Energy bounds for the spin-1 XX chain with period-doubling bonds

An infinite chain has spins Sₙ of length 1 (ħ = 1). A bond of type A adds 0.5 (SˣₙSˣₙ₊₁ + SʸₙSʸₙ₊₁) to H, and one of type B adds SˣₙSˣₙ₊₁ + SʸₙSʸₙ₊₁. The letters are those of the infinite word that A → AB, B → AA generates. Bound the ground-state energy per site, e.

Bounds are rounded outwards (lower ones down, upper ones up). Gaps come from the printed bounds.

The word begins ABAAABABABAAABAAABAAABAB. The letter counts transform by [[1, 2], [1, 0]], with leading eigenvalue 2, so A and B have frequencies 2/3 and 1/3. Counting longer words in the substituted ones gives theirs likewise. Share each term equally among the windows of three spins that hold it. H is the sum of the windows' operators, so e is at least the mean of their lowest levels.

bonds | frequency | operator | lowest level
AA | 1/3 | 0.25 (Sˣ₁Sˣ₂ + Sʸ₁Sʸ₂) + 0.25 (Sˣ₂Sˣ₃ + Sʸ₂Sʸ₃) | −√6/4 ≈ −0.6124
AB | 1/3 | 0.25 (Sˣ₁Sˣ₂ + Sʸ₁Sʸ₂) + 0.5 (Sˣ₂Sˣ₃ + Sʸ₂Sʸ₃) | −0.9248
BA | 1/3 | 0.5 (Sˣ₁Sˣ₂ + Sʸ₁Sʸ₂) + 0.25 (Sˣ₂Sˣ₃ + Sʸ₂Sʸ₃) | −0.9248

So e ≥ −0.8207.

On four spins equal shares give −0.8020. Shares may depend on the word, if they still add up along the chain. These optimized and rounded ones do better:

bonds | frequency | operator | lowest level
AAA | 1/6 | 0.1 (Sˣ₁Sˣ₂ + Sʸ₁Sʸ₂) + 0.3 (Sˣ₂Sˣ₃ + Sʸ₂Sʸ₃) + 0.1 (Sˣ₃Sˣ₄ + Sʸ₃Sʸ₄) | −0.59103
AAB | 1/6 | 0.1 (Sˣ₁Sˣ₂ + Sʸ₁Sʸ₂) + 0.25 (Sˣ₂Sˣ₃ + Sʸ₂Sʸ₃) + 0.25 (Sˣ₃Sˣ₄ + Sʸ₃Sʸ₄) | −0.70892
ABA | 1/3 | 0.15 (Sˣ₁Sˣ₂ + Sʸ₁Sʸ₂) + 0.5 (Sˣ₂Sˣ₃ + Sʸ₂Sʸ₃) + 0.15 (Sˣ₃Sˣ₄ + Sʸ₃Sʸ₄) | −0.94820
BAA | 1/6 | 0.25 (Sˣ₁Sˣ₂ + Sʸ₁Sʸ₂) + 0.25 (Sˣ₂Sˣ₃ + Sʸ₂Sʸ₃) + 0.1 (Sˣ₃Sˣ₄ + Sʸ₃Sʸ₄) | −0.70892
BAB | 1/6 | 0.25 (Sˣ₁Sˣ₂ + Sʸ₁Sʸ₂) + 0.2 (Sˣ₂Sˣ₃ + Sʸ₂Sʸ₃) + 0.25 (Sˣ₃Sˣ₄ + Sʸ₃Sʸ₄) | −0.84197

So e ≥ −0.7913.

On five spins equal shares give −0.7878. These optimized and rounded ones do better:

bonds | frequency | operator | lowest level
AAAB | 1/6 | 0.02 (Sˣ₁Sˣ₂ + Sʸ₁Sʸ₂) + 0.06 (Sˣ₂Sˣ₃ + Sʸ₂Sʸ₃) + 0.04 (Sˣ₃Sˣ₄ + Sʸ₃Sʸ₄) + 0.04 (Sˣ₄Sˣ₅ + Sʸ₄Sʸ₅) | −0.18644
AABA | 1/6 | 0.2 (Sˣ₁Sˣ₂ + Sʸ₁Sʸ₂) + 0.36 (Sˣ₂Sˣ₃ + Sʸ₂Sʸ₃) + 0.46 (Sˣ₃Sˣ₄ + Sʸ₃Sʸ₄) + 0.08 (Sˣ₄Sˣ₅ + Sʸ₄Sʸ₅) | −1.27573
ABAA | 1/6 | 0.08 (Sˣ₁Sˣ₂ + Sʸ₁Sʸ₂) + 0.46 (Sˣ₂Sˣ₃ + Sʸ₂Sʸ₃) + 0.36 (Sˣ₃Sˣ₄ + Sʸ₃Sʸ₄) + 0.2 (Sˣ₄Sˣ₅ + Sʸ₄Sʸ₅) | −1.27573
ABAB | 1/6 | 0.08 (Sˣ₁Sˣ₂ + Sʸ₁Sʸ₂) + 0.36 (Sˣ₂Sˣ₃ + Sʸ₂Sʸ₃) + 0.18 (Sˣ₃Sˣ₄ + Sʸ₃Sʸ₄) + 0.14 (Sˣ₄Sˣ₅ + Sʸ₄Sʸ₅) | −0.88816
BAAA | 1/6 | 0.04 (Sˣ₁Sˣ₂ + Sʸ₁Sʸ₂) + 0.04 (Sˣ₂Sˣ₃ + Sʸ₂Sʸ₃) + 0.04 (Sˣ₃Sˣ₄ + Sʸ₃Sʸ₄) + 0.02 (Sˣ₄Sˣ₅ + Sʸ₄Sʸ₅) | −0.16285
BABA | 1/6 | 0.14 (Sˣ₁Sˣ₂ + Sʸ₁Sʸ₂) + 0.16 (Sˣ₂Sˣ₃ + Sʸ₂Sʸ₃) + 0.36 (Sˣ₃Sˣ₄ + Sʸ₃Sʸ₄) + 0.08 (Sˣ₄Sˣ₅ + Sʸ₄Sʸ₅) | −0.86784

So e ≥ −0.7762.

From above, cut the chain into blocks in symmetrized ground states, so that cut bonds average to zero. For example, open blocks have ground energies −0.707 for A, −1.414 for B, −1.787 for AAA, −2.428 for AAB, −2.353 for ABA and −3.086 for BAB. Optimized cuts give e ≤ −0.589 for blocks of up to 2 spins, −0.661 for 4, −0.690 for 6, −0.707 for 8 and −0.714 for 10. With up to six, the main blocks are BAAAB (33% of the spins), BABAB (17%) and AABAA (17%). After 10 substitutions A and B become blocks of 1024 and 1024 spins that tile the chain with the frequencies of A and B. On them, matrix-product states of bond dimension 16 have energies of at most −770.44 and −770.44, so the mean energy over the mean length gives e ≤ −0.752.

In the optimized lower bounds below, each window may pass to the next any operator on their common spins, which can beat the shares printed above. A gap is the distance to −0.752, as a fraction of |e| ≈ 0.752.

spins | words | equal shares | gap | optimized | gap | time
3 | 3 | −0.8207 | 9.1% | −0.813 | 8.1% | 0.2 s
4 | 5 | −0.8020 | 6.6% | −0.789 | 4.9% | 0.8 s
5 | 6 | −0.7878 | 4.8% | −0.772 | 2.7% | 9 s

Hence −0.772 ≤ e ≤ −0.752. The lower bound comes from the optimized windows of five spins in this table, by a separate certificate that is not printed.